Onsager's lower bound for Ts¹⁸⁺

The tennessine ion Ts¹⁸⁺ has 99 electrons and a fixed nucleus, with H = Σᵢ(−½∇ᵢ² − 117/rᵢ) + W (continuum, nonrelativistic, atomic units), where W sums 1/rᵢⱼ over 4851 pairs. Bound its lowest energy E by replacing W with a one-electron potential.

Bounds are rounded outwards (lower ones down, upper ones up). Gaps and percentages come from the printed numbers.

The Hartree–Fock determinant [Xe] 4f¹⁴ 5d¹⁰ 5f¹⁴ 6s² 6p⁵ ²P° gives E ≤ −45303. Its repulsion, 15421, is a spherical Hartree energy of 16046 less X = 625 for exchange and self-interaction. Dropping W leaves hydrogenic shells with 2, 8, 18, 32 and 39 electrons, so E ≥ −117²(2/2 + 8/8 + 18/18 + 32/32 + 39/50) ≥ −65434.

Smear each electron into a unit cloud ∝ exp(−|x − xᵢ|²/s²). By Newton's theorem two clouds repel by at most 1/rᵢⱼ, and the 99 clouds minus any screening charge σ have positive Coulomb energy, a square that we drop. If σ is a sum of Gaussians with charges q and radii a,

W ≥ Σᵢu(rᵢ) − D,  u(r) = Σq erf(r/√(a² + s²))/r − 1/(√(2π)s),  D = ΣΣqq′/√(π(a² + a′²)).

The electrons are now independent, so E is at least the sum of the 99 lowest levels of −½∇² − 117/r + u, less D. One Gaussian, with q = 77, a = 0.17 and s = 0.044, makes u = 77 erf(r/√0.030836)/r − 1/(0.044√(2π)) and D = 77²/(0.17√(2π)) ≤ 13913.70. Sturm counts bound the levels from below, per electron: 1s² −6359.96, 2s² −1241.20, 2p⁶ −1236.79, 3s² −345.59, 3p⁶ −337.65, 3d¹⁰ −320.75, 4s² −120.68, 4p⁶ −113.97, 4d¹⁰ −99.44, 4f¹⁴ −73.98, 5s² −66.66, 5p⁶ −63.69, 5d¹⁰ −57.70, 5f¹⁴ −48.64, 6s² −44.64, 6p⁵ −43.11, so E ≥ −33581.19 − 13913.70 ≥ −47495.

Mean radii run from 0.013 to 1.0, so let each electron take, at each r, the allowed s that makes u largest. Each row refits the parameters (the first four rows start from the later ones), and its gap is measured from −45303.

Gaussians in σ | total charge | allowed widths | E ≥ | gap | gap/X | seconds
1 | 77 | 0.044 | −47495 | 2192 | 3.51 | 1
6 | 99.16 | 0.035 | −46607 | 1304 | 2.09 | 1
5 | 99 | 0.021, 0.073 | −46152 | 849 | 1.36 | 2
6 | 99 | 0.016, 0.041, 0.12 | −46031 | 728 | 1.16 | 2
1 | 75.4 | all | −47113 | 1810 | 2.90 | 0.8
2 | 92.2 | all | −46077 | 774 | 1.24 | 1
3 | 97.2 | all | −45932 | 629 | 1.01 | 3
4 | 98 | all | −45915 | 612 | 0.979 | 3
5 | 98.4 | all | −45913 | 610 | 0.976 | 4
6 | 98.9 | all | −45912 | 609 | 0.974 | 4

Of the first row's gap, more Gaussians alone remove 41%, free widths alone 17%, and both 72%.

With the single width 0.035, (q, a) = (0.76, 0.03), (3.6, 0.044), (12.8, 0.069), (33.7, 0.17), (37.9, 0.45), (10.4, 0.81) gives D ≤ 15320.16 and, per electron, the lower bounds 1s² −6255.04, 2s² −1172.47, 2p⁶ −1158.54, 3s² −332.28, 3p⁶ −320.19, 3d¹⁰ −292.92, 4s² −110.70, 4p⁶ −104.02, 4d¹⁰ −90.04, 4f¹⁴ −69.08, 5s² −44.66, 5p⁶ −41.57, 5d¹⁰ −35.54, 5f¹⁴ −27.45, 6s² −25.67, 6p⁵ −24.45, so E ≥ −31286.23 − 15320.16 ≥ −46607.

The last row's (q, a) = (1.5, 0.012), (4.7, 0.031), (12.4, 0.073), (31.5, 0.17), (39.1, 0.44), (9.7, 0.83) gives D ≤ 15873.81 (the unrounded sum of self-energies near 74.8, 284, 840, 2329, 1386, 45.2 and cross terms near 239, 284, 313, 150, 19.8, 829, 967, 470, 61.9, 2382, 1227, 163, 2946, 407, 456). At a few radii, with one term for each Gaussian and the smeared electron's self-energy last, adding the terms as rounded:

r | best s | u(r) | screened charge 117 − ru
0.01 | 0.0093 | 97 + 159 + 189 + 209 + 100 + 13 − 43 = 724 | 109.8
0.03 | 0.015 | 49 + 123 + 178 + 206 + 100 + 13 − 27 = 642 | 97.7
0.1 | 0.033 | 15.0 + 46.9 + 114.4 + 184.5 + 98.3 + 13.1 − 12.1 = 460.1 | 71.0
0.3 | 0.081 | 5.0 + 15.7 + 41.3 + 102.5 + 85.6 + 12.6 − 4.9 = 257.8 | 39.7
1 | 0.31 | 1.50 + 4.70 + 12.40 + 31.50 + 38.76 + 8.63 − 1.29 = 96.20 | 20.8
3 | 1.2 | 0.50 + 1.57 + 4.13 + 10.50 + 13.02 + 3.22 − 0.33 = 32.61 | 19.2

Its lowest levels, beside those of the bare nucleus:

subshell | electrons | −117²/2n² | level ≥ | running sum
1s | 2 | −6845 | −6133.54 | −12267.08
2s | 2 | −1711 | −1135.89 | −14538.86
2p | 6 | −1711 | −1110.11 | −21199.52
3s | 2 | −761 | −323.45 | −21846.42
3p | 6 | −761 | −309.68 | −23704.50
3d | 10 | −761 | −283.34 | −26537.90
4s | 2 | −428 | −104.61 | −26747.12
4p | 6 | −428 | −97.60 | −27332.72
4d | 10 | −428 | −84.22 | −28174.92
4f | 14 | −428 | −65.23 | −29088.14
5s | 2 | −274 | −37.23 | −29162.60
5p | 6 | −274 | −34.01 | −29366.66
5d | 10 | −274 | −28.03 | −29646.96
5f | 14 | −274 | −20.10 | −29928.36
6s | 2 | −190 | −16.60 | −29961.56
6p | 5 | −190 | −15.26 | −30037.86

So E ≥ −30037.86 − 15873.81 ≥ −45912, and the gap of 609 is 1.3% of the upper bound's size and 3.9% of the repulsion. Deleting each Gaussian in turn, without refitting, costs 74, 356, 1241, 3428, 1745 and 49.

Evaluating each step in the determinant splits the gap (uncertified):

source | first row | last row
smearing | 833 | 264
square: clouds about their spherical mean | 505 | 339
square: that mean minus σ | 757 | 1
the rest: orbital relaxation, mesh and rounding | 97 | 5

The hole energy, u minus the potential of σ, stands in for exchange. Per electron:

orbital | ⟨r⟩ | s there | exchange | hole energy | ratio
1s | 0.013 | 0.010 | −41.5 | −63.2 | 1.5
2s | 0.054 | 0.022 | −17.7 | −30.6 | 1.7
2p | 0.045 | 0.019 | −17.7 | −34.0 | 1.9
3s | 0.13 | 0.039 | −9.50 | −17.1 | 1.8
3p | 0.12 | 0.037 | −9.38 | −18.0 | 1.9
3d | 0.11 | 0.035 | −9.28 | −19.0 | 2.0
4s | 0.27 | 0.073 | −5.26 | −9.64 | 1.8
4p | 0.26 | 0.070 | −5.11 | −9.87 | 1.9
4d | 0.25 | 0.067 | −4.86 | −10.1 | 2.1
4f | 0.23 | 0.062 | −4.54 | −10.3 | 2.3
5s | 0.51 | 0.14 | −2.86 | −5.25 | 1.8
5p | 0.52 | 0.14 | −2.70 | −5.20 | 1.9
5d | 0.55 | 0.15 | −2.39 | −5.00 | 2.1
5f | 0.59 | 0.16 | −1.89 | −4.56 | 2.4
6s | 0.97 | 0.30 | −1.07 | −2.47 | 2.3
6p | 1.0 | 0.31 | −0.933 | −2.36 | 2.5

Summed over the determinant's electrons, hole energies overshoot exchange by 43, 124, 164, 170, 83 and 9.9 in shells n = 1, 2, 3, 4, 5 and 6. The gap is 42 times the 6p orbital's binding energy, 14.4, far too coarse for ionization energies.